13 strictly correlated electrons in a Gaussian dot with a Gaussian core

In the continuous plane, 13 electrons have a density ρ that is the sum of a part ∝ exp(−r²), holding 0.5, and a part ∝ exp(−r²/25), holding 12.5. Pairs at distance d repel with w = 1/d. V is the least mean repulsion of any plan, a joint distribution of the 13 positions with density ρ.

Bounds on V and on integrals are rounded outwards (lower ones down, upper ones up), and percentages come from the printed numbers unless stated otherwise. The tangent's constant term is rounded down.

For a closed-form bound, project each position stereographically to a unit vector X in three dimensions, with r = 3.2 on the equator. Then 1/d = cc′/|X − X′| for c² = 6.4/(10.24 + r²). By its tangent in |X − X′|² near 1.5², 1/|X − X′| is at least 0.7037 + 0.2963 X·X′. The pair sums are squares of Σc and ΣcX less self-terms, and a mean square is at least the squared mean. With ∫ρc ≥ 6.548, ∫ρc² ≤ 3.596 and |∫ρcX| ≥ 0.22, this gives V ≥ ½[0.7037(6.548² − 3.596) + 0.2963(0.22² − 3.596)] ≥ 13.2.

Upper bounds. The mean number N(r) within r is 1, 2, … at r = 1.14, 1.80, 2.36, 2.87, 3.34, 3.81, 4.28, 4.79, 5.34, 5.97, 6.77, 7.95. Cut ρ into 2600 thin annuli of equal weight, deal them into 200 equally likely configurations, optimize each one's angles and rotate it at random. Placing electrons at N(r) = t, 1 + t, 2 + t, … for 0 < t < 1 gives V ≤ 14.9109, the zigzag t, 2 − t, 2 + t, 4 − t, 4 + t, … gives 14.8679, and annealing the deal gives 14.8551 (12 s).

Lower bounds. Suppose w ≥ g = u(r) + u(r′) + Σ_{l≤L} K_l(r, r′) cos lθ at all radii and mutual angles θ, where each kernel K_l is positive semidefinite. Summed over all pairs and self-pairs, its term is a sum of squared multipole moments, which average at least those of ρ (zero for l > 0). So V ≥ 12∫ρu + ½∬ρρK₀ − ½Σ∫ρK_l(r, r). A semidefinite program finds g in 20 radial splines, and interval arithmetic checks it everywhere, lowering it slightly where needed. Gaps to the best plan are relative to its repulsion:
L | unknowns | V ≥ | gap | time | g at r = r′ = 4
0 | 210 | 10.7720 | 27% | 5 s | 0.125
1 | 420 | 13.4919 | 9.2% | 8 s | 0.176 + 0.071 cos θ
2 | 630 | 14.3857 | 3.2% | 10 s | 0.205 + 0.114 cos θ + 0.034 cos 2θ
3 | 840 | 14.7074 | 0.99% | 9 s | 0.224 + 0.143 cos θ + 0.056 cos 2θ + 0.017 cos 3θ
4 | 1050 | 14.8127 | 0.29% | 14 s | 0.235 + 0.161 cos θ + 0.070 cos 2θ + 0.028 cos 3θ + 0.008 cos 4θ
6 | 1470 | 14.8410 | 0.095% | 21 s | 0.243 + 0.173 cos θ + 0.080 cos 2θ + 0.036 cos 3θ + 0.014 cos 4θ + 0.004 cos 5θ + 0.001 cos 6θ
8 | 1890 | 14.8415 | 0.092% | 22 s | 0.243 + 0.173 cos θ + 0.080 cos 2θ + 0.036 cos 3θ + 0.014 cos 4θ + 0.004 cos 5θ
Terms of g under 0.0005 in size are left out.

So 14.8415 ≤ V ≤ 14.8551. What follows is uncertified. In the best plan, multipole fluctuations account for 4% of the unrounded gap (l = 0), 10% (l = 1), 6% (l = 2), 4% (l = 3), 4% (l = 4) and 5% (l = 6). The rest is any other l, w − g on the plan's pairs, and discretization.

The bound's derivative approximates the Kantorovich potential v = δV/δρ; a trap −v would balance the repulsion. The last three columns are averages over the best plan, for an electron at r and for the count within r:
r | N(r) | ρ | v − v(10) | r² × outward force | distance to nearest neighbour | count's variance
0.46 | 0.20 | 0.29 | 2.43 | 0.03 | 2.2 | 0.2
0.84 | 0.60 | 0.23 | 2.37 | 0.15 | 2.2 | 0.2
1.7 | 1.84 | 0.15 | 2.13 | 0.90 | 2.3 | 0.3
2.5 | 3.26 | 0.12 | 1.86 | 2.16 | 2.5 | 0.2
3.1 | 4.49 | 0.11 | 1.65 | 3.37 | 2.7 | 0.5
3.7 | 5.77 | 0.092 | 1.44 | 4.78 | 2.9 | 0.3
4.4 | 7.24 | 0.073 | 1.20 | 6.42 | 3.2 | 0.4
5 | 8.40 | 0.059 | 1.01 | 7.78 | 3.4 | 0.6
5.8 | 9.75 | 0.041 | 0.779 | 9.09 | 3.8 | 0.4
6.9 | 11.14 | 0.024 | 0.508 | 10.53 | 4.3 | 0.6
8.7 | 12.39 | 0.0077 | 0.176 | 11.63 | 5.4 | 0.2
10 | 12.77 | 0.0029 | 0 | 12.03 | 6.4 | 0.2

How closely the rounded series for g follow w at r = r′ = 4 (rounded and not yet lowered, they can slightly exceed it):
θ | w | L = 1 | L = 2 | L = 4 | L = 8
15° | 0.958 | 0.245 | 0.345 | 0.475 | 0.513
30° | 0.483 | 0.237 | 0.321 | 0.405 | 0.422
45° | 0.327 | 0.226 | 0.286 | 0.321 | 0.323
60° | 0.250 | 0.212 | 0.245 | 0.249 | 0.249
75° | 0.205 | 0.194 | 0.205 | 0.200 | 0.204
90° | 0.177 | 0.176 | 0.171 | 0.173 | 0.177
105° | 0.158 | 0.158 | 0.146 | 0.157 | 0.158
120° | 0.144 | 0.141 | 0.131 | 0.144 | 0.144
150° | 0.129 | 0.115 | 0.123 | 0.127 | 0.130
180° | 0.125 | 0.105 | 0.125 | 0.124 | 0.124

Each program's dual is a relaxed pair distribution. In any plan 13 + 2⟨Σ_{i<j} cos lθ⟩ is a mean square, but these distributions need to keep it nonnegative only for l ≤ L:
l | L = 1 | L = 2 | L = 4 | L = 8 | plan
1 | 0.1 | 0.2 | 0.4 | 0.2 | 0.2
2 | −134 | 0.8 | 1.2 | 1.8 | 1.9
3 | 46 | −119 | 0.5 | 0.6 | 0.9
4 | 144 | 59 | 9 | 10 | 13
5 | −39 | 22 | −55 | 3 | 2.6
6 | −92 | 109 | 67 | 4 | 5